LiH³⁺ in a hard spheroid

Let r₁ and r₂ be the distances from z = −1 and z = 1 on the axis. An electron is kept to r₁ + r₂ < 6, with ψ = 0 on the boundary and H = −½∇² − 1/r₁ − 3/r₂, in atomic units. Enclose E, the lowest level with L_z = 1, in the 3D continuum.

Bounds are rounded outwards (lower ones down, upper ones up), as are the least and greatest ratios before they are added. Gaps come from the printed numbers.

Removing the wall and merging the charges gives E ≥ −2.

With ξ, η = (r₁ ± r₂)/2 and ψ = (x + iy) f(ξ)g(η), 2r₁r₂(H − ε)ψ/ψ = α(ξ) + β(η), where
  αf = (1 − ξ²)f″ − 4ξf′ − (2εξ² + 8ξ)f,
  βg = (η² − 1)g″ + 4ηg′ + (2εη² − 4η)g.
For positive f and g that vanish at the wall, min α + min β ≥ 0 proves E ≥ ε, and max α + max β ≤ 0 proves E ≤ ε, since (H − ε)ψ/ψ then has one sign (Barta). Put ξ = 1 + 2t in f and η = 1 − 2t in g, with derivatives in t from now on. When a quotient's numerator and denominator are expanded in t^j(1 − t)^(n − j), it is a weighted mean of the ratios of their coefficients.

At ε = −1.7:
  αf = −(t + t²)f″ − (2 + 4t)f′ − (4.6 + 2.4t − 13.6t²)f, and a finite α needs f″(1) = −3f′(1),
  f = (1 − t)(17 − 39t + 40t² − 20t³ + 4t⁴) = 17 − 56t + 79t² − 60t³ + 24t⁴ − 4t⁵,
  α = (33.8 + 0.6t − 67.2t² − 142.4t³ + 413.6t⁴ − 281.6t⁵ + 54.4t⁶)/(17 − 39t + 40t² − 20t³ + 4t⁴),
  with ratios 33.8/17 ≈ 1.988, 203.4/63 ≈ 3.229, 442.8/100 ≈ 4.428, 270.8/90 ≈ 3.009, 96.2/49 ≈ 1.963, 55.4/15 ≈ 3.693, 11.2/2 ≈ 5.600.
  βg = −(t − t²)g″ − (2 − 4t)g′ − (7.4 − 21.6t + 13.6t²)g,
  g = 8 − 22t + 32t² − 29t³ + 17t⁴ − 6t⁵ + t⁶,
  β = (−15.2 + 55.6t − 152.8t² + 343t³ − 531.4t⁴ + 524t⁵ − 314.2t⁶ + 103.2t⁷ − 13.6t⁸)/(8 − 22t + 32t² − 29t³ + 17t⁴ − 6t⁵ + t⁶),
  with ratios −15.2/8 ≈ −1.900, −66/42 ≈ −1.571, −189.2/102 ≈ −1.855, −257.4/149 ≈ −1.728, −226.4/142 ≈ −1.594, −132.8/90 ≈ −1.476, −50.6/37 ≈ −1.368, −13/9 ≈ −1.444, −1.4/1 ≈ −1.400.
Since 1.96 − 1.90 > 0, E ≥ −1.7.

At ε = −1.1:
  αf = −(t + t²)f″ − (2 + 4t)f′ − (5.8 + 7.2t − 8.8t²)f,
  f = (1 − t)(12 − 22t + 19t² − 9t³ + 2t⁴) = 12 − 34t + 41t² − 28t³ + 11t⁴ − 2t⁵,
  α = (−1.6 − 0.8t + 37.8t² − 110.2t³ + 140.4t⁴ − 93.6t⁵ + 17.6t⁶)/(12 − 22t + 19t² − 9t³ + 2t⁴),
  with ratios −1.6/12 ≈ −0.133, −10.4/50 ≈ −0.208, 9.8/89 ≈ 0.110, 1/87 ≈ 0.011, 4.6/49 ≈ 0.094, −5.8/15 ≈ −0.387, −10.4/2 ≈ −5.200.
  βg = −(t − t²)g″ − (2 − 4t)g′ − (6.2 − 16.8t + 8.8t²)g,
  g = 5 − 8t + 5t² − t³,
  β = (−15 + 71.6t − 147.4t² + 142.6t³ − 60.8t⁴ + 8.8t⁵)/(5 − 8t + 5t² − t³),
  with ratios −15/5 ≈ −3.000, −3.4/17 ≈ −0.200, −11/23 ≈ −0.478, −20/16 ≈ −1.250, −6.4/6 ≈ −1.067, −0.2/1 ≈ −0.200.
Since 0.12 − 0.20 < 0, E ≤ −1.1.

Polynomials fitted to flatten α and β do better, and are checked exactly. Numerical solutions guide the fits and each ε. The ranges are taken at ε ≈ E, and gaps are relative to the free level's binding 9/8 for charge 3. Degrees 2 and 3 gave no enclosure.
degree | range of α | range of β | lower | upper | relative gap | seconds
4 | 1.8 | 0.19 | −2.10 | −1.23 | 0.77 | 0.2
6 | 0.047 | 0.0049 | −1.429 | −1.415 | 0.012 | 0.2
8 | 0.0014 | 6.2e-5 | −1.42062 | −1.42027 | 3.1e-4 | 0.2
11 | 1.8e-5 | 3.8e-8 | −1.4204544 | −1.4204501 | 3.8e-6 | 0.2
15 | 1.9e-8 | 6.1e-13 | −1.4204522412 | −1.4204522368 | 3.9e-9 | 0.3
α and β approach the separation constants 1.540 and −1.540 (uncertified).

Varying the wall's ξ:
wall's ξ | lower | upper
2.4 | −1.0371 | −1.0370
3 | −1.4205 | −1.4204
3.8 | −1.5428 | −1.5427
4.6 | −1.5649 | −1.5648